Orientation of BrNC in 15 kV/cm and 8 GW/cm²

Treat BrNC as a rigid linear rotor with B = 4.401 GHz. A static field of 15 kV/cm acts on its dipole of 3 D, and a nonresonant laser of 8 GW/cm², polarized along that field, acts on its polarizability anisotropy of 4.5 Å³ (B3LYP/def2-TZVPPD). The coupling is 0.5034 GHz per D·kV/cm and 0.3163 GHz per Å³·GW/cm². In units of B, rounded, with constants dropped and nuclear spin ignored,

H = J² − 5.15 cos θ − 2.59 cos²θ,

where θ is the angle between axis and field. The angular momentum J has projection M = 0 on the field. Bound the lowest energy E in this sector, and its ⟨cos θ⟩. All claims are about this model, not about experiment.

Bounds, including derived ones and the tabulated min U and max U, are rounded outwards (lower ones down, upper ones up). Slacks come from the printed numbers.

Put c = cos θ and write the state's θ dependence as f(c). Then H takes f to −(1 − c²)f″ + 2cf′ + (−5.15c − 2.59c²)f. Dropping the derivatives gives E ≥ −7.74, from c = 1. The field-free state f = 1 has ⟨c⟩ = 0 and ⟨c²⟩ = 1/3, so E ≤ −0.863.

For f = exp(∫W dc) the local energy is

U = −5.15c − 2.59c² + 2cW − (1 − c²)(W′ + W²),

and Barta's inequalities put E between its least and greatest values on [−1, 1]. The least is concave in W, so finding a good polynomial W is a convex problem.

W = 1.87 gives U = −3.4969 − 1.41c + 0.9069c², with minimum −4.0449 at c = 0.78.

W = 1.9954 − 0.1248c gives U ≈ −3.85682 − 0.66115c + 1.00165c² − 0.49805c³ + 0.01558c⁴, with minima −3.9989 at c = 0.55 and −3.9988 at c = 1.

W = 2.0543 − 0.2486c + 0.071c² gives U ≈ −3.971548 − 0.162002c + 0.530836c² − 0.702097c³ + 0.348472c⁴ − 0.035301c⁵ + 0.005041c⁶, with minima −3.98862 at c = 0.28 and −3.98881 at c = 0.87.

In the table, Ritz's upper bound uses a polynomial f of one degree more than W. Degree 25 gives E ≤ −3.98539160, which is 3.12 below the field-free state's energy. Slack is the distance from min U up to that bound, relative to 3.12. The moments are those of the dual optimum, an uncertified distribution on the lowest points of U.

degree of W | min U | slack | max U | Ritz | ⟨c⟩ | ⟨c²⟩ | time
0 | −4.045 | 1.9% | −1.1 | −3.25 | 0.768 | 0.590 | 40 ms
1 | −3.999 | 0.44% | −1.6 | −3.88 | 0.750 | 0.611 | 60 ms
2 | −3.9889 | 0.11% | −2.1 | −3.9777 | 0.747 | 0.615 | 70 ms
3 | −3.9866 | 0.039% | −2.6 | −3.98505 | 0.746 | 0.616 | 90 ms
5 | −3.98557 | 0.0057% | −3.31 | −3.98539141 | 0.746 | 0.617 | 200 ms
7 | −3.985424 | 0.0010% | −3.72 | −3.98539160 | 0.746 | 0.617 | 300 ms
10 | −3.9853942 | 8.3×10⁻⁵% | −3.945 | −3.98539160 | 0.746 | 0.617 | 500 ms

The state of degree 25 has ⟨c⟩ = 0.746 and ⟨c²⟩ = 0.617. Altogether −3.9853942 ≤ E ≤ −3.98539160, or about −17.54 GHz for BrNC. Barta's lower bound is closer than Ritz's upper one at degree 0, 1 and 2. The constant W = 5.15/2 would make U flat, and the bound exact, if the cos²θ coupling were W² ≈ 6.63 in place of 2.59.

E is concave in the coupling x = 5.15 of cos θ, with slope −⟨cos θ⟩. Lower bounds on either side (each from its own W), with the Ritz bound at x (rounded up), therefore enclose the slope. W of degree 0 gives E ≥ −3.29 at x = 4.15 and E ≥ −4.82 at 6.15, so (−3.29 + 3.98)/1 ≤ ⟨cos θ⟩ ≤ (−3.98 + 4.82)/1, or 0.69 ≤ ⟨cos θ⟩ ≤ 0.84. W of degree 1 gives E ≥ −3.259 at x = 4.15 and E ≥ −4.757 at 6.15, so (−3.259 + 3.985)/1 ≤ ⟨cos θ⟩ ≤ (−3.985 + 4.757)/1, or 0.726 ≤ ⟨cos θ⟩ ≤ 0.772. W of degree 10 gives E ≥ −3.9779344 at x = 5.14 and E ≥ −3.992856 at 5.16, so (−3.9779344 + 3.9853916)/0.01 ≤ ⟨cos θ⟩ ≤ (−3.9853916 + 3.992856)/0.01, or 0.74572 ≤ ⟨cos θ⟩ ≤ 0.74644. The mean dipole of BrNC along the field is between 2.2371 and 2.2394 D.

Gaps and ratios use the printed bounds unless stated. Intermediate decimals and uncertified values are each rounded from full precision. The final lower bound is the table's at degree 10.